Temple's inequality by Wick ordering in two dimensions

(a) A particle in two dimensions has H = −∇² + V with V = x⁴/4 − x²y²/10 + 2y⁴ + x²y/2 + x² + y² (ħ²/2m = 1). E₀ is its lowest energy. Enclose E₀ from the mean and variance of H in a Gaussian.
(b) As in (a), with V = x⁴/4 − x²y²/10 + 2y⁴ + x²y/2 + x² + 4y².

Bounds are rounded outwards (lower ones down, upper ones up), and energy variances are rounded up. Gaps and percentages come from the rounded numbers as printed.

(a) The ground state is unchanged by every reversal of coordinates that keeps V; let E₁ be the next such level. With V₀ = x² + 4y²,
  V − V₀ = (1/4)(x² − y²/5 + y)² + (199/100)(y² + 5y/199 − 175/199)² + (99/398)(y + 35/198)² − 1225/792
V₀'s first such excited state is the one that grows as x² times its Gaussian, at 1 + 2 + 2 + 2 = 7, so E₁ ≥ 7 − 1225/792 > 27/5 = ρ. If E₁ ≥ ρ, then (H − E₀)(H − ρ) ≥ 0, so a state of mean energy η < ρ and variance σ² gives Temple's bounds η − σ²/(ρ − η) ≤ E₀ ≤ η.

If a Gaussian φ² gives x the variance α, the Wick powers :x²: = x² − α, :x³: = x³ − 3αx and :x⁴: = x⁴ − 6αx² + 3α² are orthogonal, with ⟨(:xⁿ:)²⟩ = n!αⁿ. Mixed powers are their products. In them, the constant term of Hφ/φ is η and the rest gives σ².

Take φ = e^(−x²/2 − y²), with variances (1/2, 1/4). Then
  Hφ/φ = x⁴/4 − x²y²/10 + 2y⁴ + x²y/2 − 3y² + 3
    = (1/4):x⁴: − (1/10):x²y²: + 2:y⁴: + (1/2):x²y: + (29/40):x²: − (1/20):y²: + (1/4):y: + 14/5
  σ² = (1/4)²(3/2) + (1/10)²(1/16) + 2²(3/32) + (1/2)²(1/8) + (29/40)²(1/2) + (1/20)²(1/8) + (1/4)²(1/4) ≤ 0.78
with 48% of that from :y⁴:. So η = 14/5 and E₀ ≥ 14/5 − 0.78/(27/5 − 14/5) = 5/2 = 2.5.

Take φ = e^(−5x²/8 − y²), with variances (2/5, 1/4). Then
  Hφ/φ = x⁴/4 − x²y²/10 + 2y⁴ + x²y/2 − 9x²/16 − 3y² + 13/4
    = (1/4):x⁴: − (1/10):x²y²: + 2:y⁴: + (1/2):x²y: + (1/80):x²: − (1/25):y²: + (1/5):y: + 69/25
  σ² = (1/4)²(384/625) + (1/10)²(1/25) + 2²(3/32) + (1/2)²(2/25) + (1/80)²(8/25) + (1/25)²(1/8) + (1/5)²(1/4) ≤ 0.445
with 84% of that from :y⁴:. So η = 69/25 and E₀ ≥ 69/25 − 0.445/(27/5 − 69/25) = 34207/13200 > 2.591.

So 2.591 ≤ E₀ ≤ 2.760, a gap of 6.2% of the zero-point energy. Numerically (uncertified) E₀ ≈ 2.7342. On the same scale the lower bounds 2.500 and 2.591 miss it by 8.6% and 5.2%, and the upper bounds 2.800 and 2.760 by 2.4% and 0.94%.

(b) With V₀ = x² + 4y²,
  V − V₀ = (1/4)(x² − y²/5 + y)² + (199/100)(y² + 5y/199 − 50/199)² + (149/199)(y + 5/298)² − 75/596
V₀'s first such excited state is the one that grows as x² times its Gaussian, at 1 + 2 + 2 + 2 = 7, so E₁ ≥ 7 − 75/596 > 34/5 = ρ.

Take φ = e^(−x²/2 − 3y²/2), with variances (1/2, 1/6). Then
  Hφ/φ = x⁴/4 − x²y²/10 + 2y⁴ + x²y/2 − 5y² + 4
    = (1/4):x⁴: − (1/10):x²y²: + 2:y⁴: + (1/2):x²y: + (11/15):x²: − (61/20):y²: + (1/4):y: + 281/80
  σ² = (1/4)²(3/2) + (1/10)²(1/36) + 2²(1/54) + (1/2)²(1/12) + (11/15)²(1/2) + (61/20)²(1/18) + (1/4)²(1/6) ≤ 0.986
with 52% of that from :y²:. So η = 281/80 and E₀ ≥ 281/80 − 0.986/(34/5 − 281/80) > 3.212.

Take φ = e^(−2x²/3 − 4y²/3), with variances (3/8, 3/16). Then
  Hφ/φ = x⁴/4 − x²y²/10 + 2y⁴ + x²y/2 − 7x²/9 − 28y²/9 + 4
    = (1/4):x⁴: − (1/10):x²y²: + 2:y⁴: + (1/2):x²y: − (337/1440):x²: − (647/720):y²: + (3/16):y: + 1099/320
  σ² = (1/4)²(243/512) + (1/10)²(81/4096) + 2²(243/8192) + (1/2)²(27/512) + (337/1440)²(9/32) + (647/720)²(9/128) + (3/16)²(3/16) ≤ 0.241
with 49% of that from :y⁴:. So η = 1099/320 and E₀ ≥ 1099/320 − 0.241/(34/5 − 1099/320) > 3.362.

So 3.362 ≤ E₀ ≤ 3.435, a gap of 2.1% of the zero-point energy. Numerically (uncertified) E₀ ≈ 3.4145. On the same scale the lower bounds 3.212 and 3.362 miss it by 5.9% and 1.5%, and the upper bounds 3.513 and 3.435 by 2.9% and 0.60%.